The best order of 7 unequal inverse-square repellers on a ring

7 classical particles move on a circle of radius 1: 3 of kind A (charge q = 1), 1 of kind B (charge q = 4), 2 of kind C (charge q = 6) and 1 of kind D (charge q = 9). A pair at chord distance r adds qq′/r². Find the order in the ground state, and enclose its energy E₀.

Bounds, including the cost of other orders, are rounded outwards (lower ones down, upper ones up), and the closest rival's energy down and its slack up. Percentages come from the printed bounds.

Clusters first. Each pair is best off diametrically opposite, which gives AA 3 × 0.25, AB 3 × 1, AC 6 × 1.5, AD 3 × 2.25, BC 2 × 6, BD 1 × 9, CC 1 × 9, CD 2 × 13.5. So E₀ ≥ 76.5. The sum of a triple's three such pair energies has the minimum (certified as below) AAA 1.000 (×1), AAB 2.843 (×3), AAC 4.000 (×6), AAD 5.693 (×3), ABC 10.364 (×6), ABD 14.605 (×3), ACC 14.374 (×3), ACD 20.250 (×6), BCC 27.825 (×1), BCD 37.337 (×2), CCD 47.725 (×1). Each pair lies in 5 triples, and dividing the total by 5 gives E₀ ≥ 94.29. The 35 clusters of 4, divided by 10, give 111.41. The 21 clusters of 5, divided by 10, give 128.86.

In a fixed cyclic order a pair's angle θ stays between 0 and 2π, and with r = 2 sin(θ/2) its energy has a second derivative of at least (1/8)qq′. Under shifts δ with Σqδ = 0, the pairs' Taylor terms ½ × (1/8)qq′(δ − δ′)² add up to (7/4)Σqδ², as Σq = 28. So trial angles with net torques G (per radian) bound their whole order by E ≥ E_trial − Σ (1/7)G²/q. Take ABCACAD at 0, 42.2, 107.1, 154.7, 202.2, 250.7, 305.8 degrees. For each later particle, a row gives the distance, the pair energy and the torque on that particle, each calculated from the angles.
A₁ | 0.72, 7.71619, 19.997 | 1.609, 2.31832, 1.712 | 1.951, 0.26259, 0.059 | 1.963, 1.55774, −0.306 | 1.631, 0.37579, −0.267 | 0.911, 10.84227, −21.188
B₂ | 1.073, 20.84055, 32.776 | 1.663, 1.44646, 0.966 | 1.97, 6.18655, 1.091 | 1.938, 1.0645, −0.27 | 1.491, 16.19478, −14.48
C₃ | 0.807, 9.211, 20.884 | 1.476, 16.53053, 15.121 | 1.9, 1.66215, 0.546 | 1.973, 13.86599, −2.283
A₄ | 0.805, 9.24756, 21.017 | 1.486, 0.45268, 0.408 | 1.937, 2.39941, 0.618
C₅ | 0.821, 8.89205, 19.74 | 1.572, 21.85983, 17.202
A₆ | 0.925, 10.5176, 20.161
particle | G | slack
A₁ | −0.007 | 7.00×10⁻⁶
B₂ | −0.086 | 0.000264
C₃ | 0.22 | 0.00115
A₄ | −0.134 | 0.00257
C₅ | −0.019 | 8.60×10⁻⁶
A₆ | −0.004 | 2.29×10⁻⁶
D₇ | 0.03 | 1.43×10⁻⁵
The rows' pair energies sum to 23.0729 + 45.73284 + 41.26967 + 12.09965 + 30.75188 + 10.5176. The minimum for ABCACAD is therefore in [163.4405, 163.4446].

trial for ABCACAD | lower | upper | gap/E₀
equal spacing | 17 | 169 | 93%
equilibrium rounded to 5° | 151 | 164 | 8.0%
equilibrium rounded to 1° | 163.03 | 163.46 | 0.26%
equilibrium rounded to 0.1° | 163.4405 | 163.4446 | 0.0025%
Measured from the final upper bound, the cluster bounds leave 53%, 42%, 32% and 21%.

The closest rival, ABCADAC, taken at 0, 41.3, 106.1, 154.7, 209.8, 264.9, 313.3, has the torques 0.019, −0.111, −0.055, −0.097, 0.165, −0.036, 0.114, so it can't go below its energy less its slack, 163.627 − 0.003 = 163.624. Certifying all 30 orders (up to rotation and reflection) at their equilibria, in interval arithmetic, took 0.03 s. The table has the lowest 14 and the highest two.
rank | order | spacings, each to the nearest degree | E, at least
1 | ABCACAD | 42, 65, 48, 48, 49, 55, 54 | 163.4444
2 | ABCADAC | 41, 65, 49, 55, 55, 48, 47 | 163.627
3 | ABDACAC | 41, 74, 55, 48, 47, 47, 47 | 163.896
4 | ABACCAD | 42, 41, 47, 73, 49, 55, 54 | 164.023
5 | AACBCAD | 28, 46, 65, 65, 49, 55, 53 | 164.292
6 | AACCBAD | 28, 46, 73, 65, 42, 54, 53 | 164.61
7 | ABACACD | 42, 41, 46, 47, 48, 82, 54 | 164.65
8 | AACACBD | 28, 46, 47, 47, 66, 74, 53 | 164.65
9 | ABACADC | 41, 41, 46, 48, 55, 82, 47 | 164.85
10 | AABCCAD | 27, 40, 65, 73, 49, 55, 52 | 165.00
11 | AACCABD | 28, 46, 72, 47, 41, 73, 53 | 165.00
12 | AACADBC | 27, 45, 48, 55, 74, 65, 45 | 165.02
13 | AACBACD | 28, 46, 64, 41, 47, 82, 53 | 165.37
14 | AACABCD | 28, 46, 46, 41, 65, 82, 52 | 165.47
29 | AAABDCC | 26, 25, 39, 72, 82, 72, 44 | 168.76
30 | AAABCDC | 26, 25, 38, 64, 82, 81, 44 | 169.12
The first equilibrium's energy is at most 163.4445. So 163.4444 ≤ E₀ ≤ 163.4445, and the ground state is ABCACAD. Any inequivalent order costs at least 0.18 more, about 0.11% of E₀.